Casimir bounds for Mn₁₀ as a 10-site fragment of the triangular lattice

Sites 1, 2, 3, 7, 8, 10 are Mn⁴⁺ (s = 3/2); sites 4, 5, 6, 9 are Mn³⁺ (s = 2). H = Σ J Sᵢ·Sⱼ over 15 bonds (model values, cm⁻¹):
J = 40 on 2–6, 3–4, 6–7, 8–9
J = 20 on 2–5, 3–6, 5–7, 6–8
J = 10 on 1–2, 1–3, 2–3, 7–8, 7–10, 8–10
J = −4 on 5–6
Bound E₀, the lowest of its 2,560,000 energies, by splitting H into solvable pieces.

Bounds are rounded outwards (lower ones down, upper ones up). Gaps, the slack and its shares come from the printed numbers.

If H is a sum of pieces, E₀ is at least the sum of their lowest eigenvalues. S(A) sums the spins on the sites A, so S(A)² = Σ s(s+1) + 2Σ Sᵢ·Sⱼ. Two such spins of sizes a and b, coupled to c (written a ⊗ b → c), have S(A)·S(B) = [c(c+1) − a(a+1) − b(b+1)]/2. Images are under (1 10)(2 7)(3 8)(4 9).

Minimizing each bond, E₀ ≥ −6×10×(3/2)×(3/2 + 1) − 4×20×(3/2)×(2 + 1) − 4×40×(3/2)×(2 + 1) − 4×2×2 = −1321. That would need S₂·S(1,3,5,6) = −2×3.75 − 2×4.5 = −16.5, below its minimum −12.

A star is a site with some of its neighbours. A linear program shares the couplings among stars:
  10 S₃·S(1,2,4,6) ≥ −10×(3/2)×(7 + 1) = −120; likewise S₈·S(6,7,9,10)
  10 S₂·S(1,5,6) ≥ −10×(3/2)×(11/2 + 1) = −97.5; likewise S₇·S(5,6,10)
  10 S₆·S(2,3,7) ≥ −10×2×(9/2 + 1) = −110; likewise S₆·S(2,7,8)
  10 S₂·S(5,6) ≥ −10×(3/2)×(4 + 1) = −75; likewise S₇·S(5,6)
  30 S₃·S₄ ≥ −30×(3/2)×(2 + 1) = −135; likewise S₈·S₉
  −4 S₅·S₆ ≥ −4×2×2 = −16
Pairs in several pieces get their full J: 2×10 = 20 on 2–5, 3–6; 4×10 = 40 on 2–6; 30 + 10 = 40 on 3–4 (and pairs equivalent by symmetry). So E₀ ≥ −2×120 − 2×97.5 − 2×110 − 2×75 − 2×135 − 16 = −1091. No weights do better: ⟨Sᵢ·Sⱼ⟩ = −2.25 on 1–2, 1–3, 2–3, 7–8, 7–10, 8–10; −3.5 on 2–5, 5–7; −4 on 2–6, 6–7; −4.5 on 3–4, 8–9; −3 on 3–6, 6–8; 4 on 5–6 obeys all such inequalities at this energy. But it makes S(2,3,6)² = 13.5 + 2×(−2.25 − 4 − 3) = −5, below its minimum 0.

Adding triangles:
  10 S₆·S(2,3,7,8) ≥ −10×2×(6 + 1) = −140
  10 S₂·S(1,5,6) ≥ −10×(3/2)×(11/2 + 1) = −97.5; likewise S₇·S(5,6,10)
  10 S₂·S(5,6) ≥ −10×(3/2)×(4 + 1) = −75; likewise S₇·S(5,6)
  5 S(2,3,6)² ≥ 0; likewise S(6,7,8)²
  10 S₃·S(1,4) ≥ −10×(3/2)×(7/2 + 1) = −67.5; likewise S₈·S(9,10)
  30 S₃·S₄ ≥ −30×(3/2)×(2 + 1) = −135; likewise S₈·S₉
  −4 S₅·S₆ ≥ −4×2×2 = −16
Pairs in several pieces get their full J: 2×10 = 20 on 2–5, 3–6; 4×10 = 40 on 2–6; 30 + 10 = 40 on 3–4 (and pairs equivalent by symmetry). Subtract the squares' s(s+1) terms, 10×6 + 20×3.75 = 135. So E₀ ≥ −140 − 2×97.5 − 2×75 − 2×67.5 − 2×135 − 16 − 135 = −1041. Bicliques such as S(1,6)·S(2,3) gain nothing.

S(A)², S(B)² and S(A)·S(B) commute, so mixed pieces are solvable too, bonded or not:
  20 S₆·S(2,3,7,8) + 3 S(2,3,7,8)² is least at 2 ⊗ 6 → 4: 20×(−14) + 3×42 = −154
  10 S₂·S(1,5,6) ≥ −10×(3/2)×(11/2 + 1) = −97.5; likewise S₇·S(5,6,10)
  −6 S(2,3)·S(7,8) + 2 S(2,3)² + 2 S(7,8)² is least at 3 ⊗ 3 → 6: −6×9 + 2×12 + 2×12 = −6
  10 S₂·S(5,6) − S(5,6)² is least at 3/2 ⊗ 4 → 5/2: 10×(−7.5) − 20 = −95 [2 images]
  10 S₃·S(1,4) ≥ −10×(3/2)×(7/2 + 1) = −67.5; likewise S₈·S(9,10)
  30 S₃·S₄ ≥ −30×(3/2)×(2 + 1) = −135; likewise S₈·S₉
Pairs in several pieces get their full J: 6 + 4 = 10 on 2–3; 2×10 = 20 on 2–5; 20 + 2×10 = 40 on 2–6; 6 − 6 = 0 on 2–7, 2–8, 3–8; 30 + 10 = 40 on 3–4; −2×2 = −4 on 5–6 (and pairs equivalent by symmetry). Subtract the squares' s(s+1) terms, −4×6 + 20×3.75 = 51. So E₀ ≥ −154 − 2×97.5 − 6 − 2×95 − 2×67.5 − 2×135 − 51 = −1001.

Any state's mean energy bounds E₀ from above. A collinear state with 2, 3, 7, 8 down frustrates 2–3, 7–8 and gives −4×120 − 4×60 − 4×22.5 − 16 + 2×22.5 = −781. In a coupled state Sᵢ acts as gᵢS(A) (projection theorem), with g = 1 at first. Joining A to B adds the energy K times the product S(A)·S(B), where K = Σ J gᵢgⱼ over the bonds between them:
  Align S(1,5,6) to 11/2: g = 3/11 for s = 3/2 and 4/11 for s = 2, inner bonds −4×4 = −16.
  Align S(2,7) to 3: g = 1/2.
  Align S(9,10) to 7/2: g = 3/7 for s = 3/2 and 4/7 for s = 2.
  S₈ with S(9,10), 3/2 ⊗ 7/2 → 2: product (6 − 3.75 − 15.75)/2 = −6.75, K = 40×(4/7) + 10×(3/7) = 190/7, energy −2565/14; g scales by (3.75 − 6.75)/6 = −1/2 and 3/2.
  S(1,5,6) with S(2,7), 11/2 ⊗ 3 → 5/2: product (8.75 − 35.75 − 12)/2 = −19.5, K = 10×(3/11)×(1/2) + 2×20×(4/11)×(1/2) + 2×40×(4/11)×(1/2) = 255/11, energy −9945/22; g scales by (35.75 − 19.5)/8.75 = 13/7 and −6/7.
  S(1,2,5,6,7) with S₄, 5/2 ⊗ 2 → 9/2: product (24.75 − 8.75 − 6)/2 = 5, K = 0, energy 0; g scales by (8.75 + 5)/24.75 = 5/9 and 4/9.
  S(1,2,4,5,6,7) with S₃, 9/2 ⊗ 3/2 → 3: product (12 − 24.75 − 3.75)/2 = −8.25, K = 10×(65/231) + 10×(−5/21) + 40×(4/9) + 20×(260/693) = 180/7, energy −1485/7; g scales by (24.75 − 8.25)/12 = 11/8 and −3/8.
  S(1…7) with S(8,9,10), 3 ⊗ 2 → 5: product (30 − 12 − 6)/2 = 6, K = 20×(−1/2)×(65/126) + 10×(−1/2)×(−55/168) + 10×(−55/168)×(9/14) = −9925/1764, energy −9925/294.
So E₀ ≤ −16 − 2565/14 − 9945/22 − 1485/7 − 9925/294 < −897.16, with S = 5.

method | certified E₀ | relative gap to −942.85
15 bonds | ≥ −1321.00 | 40%
+ 76 stars | ≥ −1091.00 | 16%
+ 6 triangles | ≥ −1041.00 | 10%
+ 5 bicliques | ≥ −1041.00 | 10%
10 pieces as above | ≥ −1001.00 | 6.2%
SDP, ⟨O†O⟩ ≥ 0 for O linear in the spins (25 moments, <0.1 s) | ≥ −1237.42 | 31%
SDP, O quadratic (560 moments, 0.5 s) | ≥ −945.74 | 0.31%
collinear | ≤ −781.00 | 17%
coupled | ≤ −897.16 | 4.8%
matrix-product state (80 multiplets kept, S = 5, 1 s) | ≤ −942.85 | 0

Uncertified ⟨Sᵢ·Sⱼ⟩, averaged over images, in the matrix-product state (coupled state in brackets): −2.21 (−1.96) on 1–2, −2.06 (−2.61) on 1–3, 1.59 (1.47) on 2–3, −3.60 (−3.55) on 2–5, −3.65 (−3.55) on 2–6, −4.21 (−3.76) on 3–4, −2.52 (−2.32) on 3–6, 3.93 (4.00) on 5–6. The last split's slack, −942.85 + 1001 = 58.15, divides among its pieces by how far their means in that state (from unrounded correlations) exceed their minima:
piece | mean | minimum | share with images
30 S₃·S₄ | −126.2 | −135 | 30%
20 S₆·S(2,3,7,8) + 3 S(2,3,7,8)² | −141.7 | −154 | 21%
10 S₃·S(1,4) | −62.7 | −67.5 | 17%
−6 S(2,3)·S(7,8) + 2 S(2,3)² + 2 S(7,8)² | 1.7 | −6 | 13%
10 S₂·S(1,5,6) | −94.6 | −97.5 | 10%
10 S₂·S(5,6) − S(5,6)² | −92.4 | −95 | 9%